A particle in a wavy disc with the harmonics 1, 4 and 6

A hard wall follows (0.8ρ cos t, ρ sin t), with ρ = 1 + 0.3 cos t + 0.05 cos 4t + 0.02 cos 6t. Bound the lowest eigenvalue λ of the continuum −∇² inside.

Bounds, including those on the sums u and v, are rounded outwards (lower ones down, upper ones up). Percentages come from the printed bounds.

The area is 0.83716π, so Faber–Krahn gives λ ≥ 6.908. In polar coordinates, these two sums solve −∇²ψ = k²ψ exactly, for k = 2.64 and 2.72:

u = J₀(2.64r) + 0.78 J₁(2.64r) cos θ − 0.22 J₂(2.64r) cos 2θ − 0.33 J₃(2.64r) cos 3θ + 1.9 J₄(2.64r) cos 4θ − 4.6 J₅(2.64r) cos 5θ + 16 J₆(2.64r) cos 6θ − 30 J₇(2.64r) cos 7θ
v = J₀(2.72r) + 0.85 J₁(2.72r) cos θ − 0.15 J₂(2.72r) cos 2θ − 0.42 J₃(2.72r) cos 3θ + 1.9 J₄(2.72r) cos 4θ − 4.4 J₅(2.72r) cos 5θ + 14 J₆(2.72r) cos 6θ − 25 J₇(2.72r) cos 7θ

Along the part of the wall that symmetry doesn't repeat, with each term rounded to four decimals and left out if that gives zero:

t | r, θ | u on the wall | v on the wall
0° | 1.096, 0.0° | −0.2218 + 0.2946 − 0.1062 − 0.0957 + 0.2246 − 0.1698 + 0.1502 − 0.0605 = 0.0154 | −0.2536 + 0.2942 − 0.0729 − 0.1284 + 0.2461 − 0.1844 + 0.1542 − 0.0612 = −0.0060
15° | 1.071, 18.5° | −0.1966 + 0.2959 − 0.0842 − 0.0519 + 0.0574 + 0.0070 − 0.0479 + 0.0333 = 0.0130 | −0.2297 + 0.2985 − 0.0579 − 0.0698 + 0.0630 + 0.0076 − 0.0492 + 0.0337 = −0.0038
30° | 1.038, 35.8° | −0.1599 + 0.2714 − 0.0328 + 0.0259 − 0.1517 + 0.1343 − 0.0918 + 0.0140 = 0.0094 | −0.1944 + 0.2771 − 0.0226 + 0.0349 − 0.1667 + 0.1462 − 0.0944 + 0.0142 = −0.0057
45° | 1.052, 51.3° | −0.1760 + 0.2031 + 0.0230 + 0.0797 − 0.1787 + 0.0328 + 0.0743 − 0.0465 = 0.0117 | −0.2099 + 0.2063 + 0.0159 + 0.1073 − 0.1963 + 0.0357 + 0.0764 − 0.0470 = −0.0116
60° | 1.092, 65.2° | −0.2181 + 0.1247 + 0.0688 + 0.0916 − 0.0354 − 0.1388 + 0.1261 + 0.0067 = 0.0256 | −0.2500 + 0.1247 + 0.0472 + 0.1229 − 0.0388 − 0.1507 + 0.1295 + 0.0067 = −0.0085
75° | 1.089, 77.9° | −0.2151 + 0.0628 + 0.0967 + 0.0560 + 0.1463 − 0.1440 − 0.0435 + 0.0579 = 0.0171 | −0.2472 + 0.0629 + 0.0664 + 0.0752 + 0.1604 − 0.1563 − 0.0446 + 0.0585 = −0.0247
90° | 1.030, 90.0° | −0.1509 + 0.1037 + 0.1846 − 0.1073 = 0.0301 | −0.1857 + 0.0717 + 0.2030 − 0.1104 = −0.0214
105° | 0.936, 102.1° | −0.0337 − 0.0824 + 0.0887 − 0.0412 + 0.0895 + 0.0741 − 0.0189 − 0.0215 = 0.0546 | −0.0708 − 0.0865 + 0.0619 − 0.0560 + 0.0988 + 0.0809 − 0.0196 − 0.0218 = −0.0131
120° | 0.806, 114.8° | 0.1507 − 0.1849 + 0.0543 − 0.0477 − 0.0128 + 0.0358 + 0.0234 − 0.0009 = 0.0179 | 0.1145 − 0.1985 + 0.0383 − 0.0651 − 0.0142 + 0.0393 + 0.0243 − 0.0009 = −0.0623
135° | 0.668, 128.7° | 0.3609 − 0.2829 + 0.0144 − 0.0278 − 0.0370 − 0.0041 + 0.0058 + 0.0022 = 0.0315 | 0.3299 − 0.3089 + 0.0102 − 0.0382 − 0.0413 − 0.0045 + 0.0060 + 0.0023 = −0.0445
150° | 0.594, 144.2° | 0.4735 − 0.3583 − 0.0173 − 0.0068 − 0.0212 − 0.0102 − 0.0039 − 0.0003 = 0.0555 | 0.4465 − 0.3938 − 0.0123 − 0.0094 − 0.0237 − 0.0113 − 0.0040 − 0.0003 = −0.0083
165° | 0.599, 161.5° | 0.4658 − 0.4201 − 0.0443 + 0.0131 + 0.0075 − 0.0005 − 0.0018 − 0.0007 = 0.0190 | 0.4384 − 0.4616 − 0.0317 + 0.0181 + 0.0084 − 0.0005 − 0.0019 − 0.0007 = −0.0315
180° | 0.616, 180.0° | 0.4404 − 0.4464 − 0.0580 + 0.0250 + 0.0303 + 0.0122 + 0.0058 + 0.0013 = 0.0106 | 0.4121 − 0.4898 − 0.0414 + 0.0344 + 0.0338 + 0.0134 + 0.0061 + 0.0013 = −0.0301

A fine grid with a bound on the second derivative proves u ≥ 0.0092 and v ≤ −0.0035 on the whole wall. As v(0) = 1, a nodal domain of v lies inside, so λ ≤ 2.72² = 7.3984. If u were negative somewhere inside, that nodal domain would have the level 2.64², and so by Faber–Krahn an area of at least 0.8297π. For r ≤ 0.1, |Jₘ(x)| ≤ (x/2)ᵐ/m! gives u ≥ J₀(0.264) − 0.106 > 0. The remaining area 0.82716π is too small. So u is positive, and by Barta λ ≥ 2.64² = 6.9696. Linear programs for the coefficients, which must leave a margin for the gaps in the grid, give:

highest order | lower | upper | gap/upper | time
0 | 4.7 | 16.7 | 72% | 0.1 s
1 | 5.45 | 8.17 | 33% | 0.2 s
2 | 6.47 | 7.90 | 18% | 0.2 s
4 | 6.88 | 7.50 | 8.3% | 0.3 s
7 | 7.08 | 7.33 | 3.4% | 0.5 s
11 | 7.160 | 7.248 | 1.2% | 0.8 s
17 | 7.176 | 7.232 | 0.77% | 1.2 s

The best lower bound, 7.176, beats Faber–Krahn by 3.9%.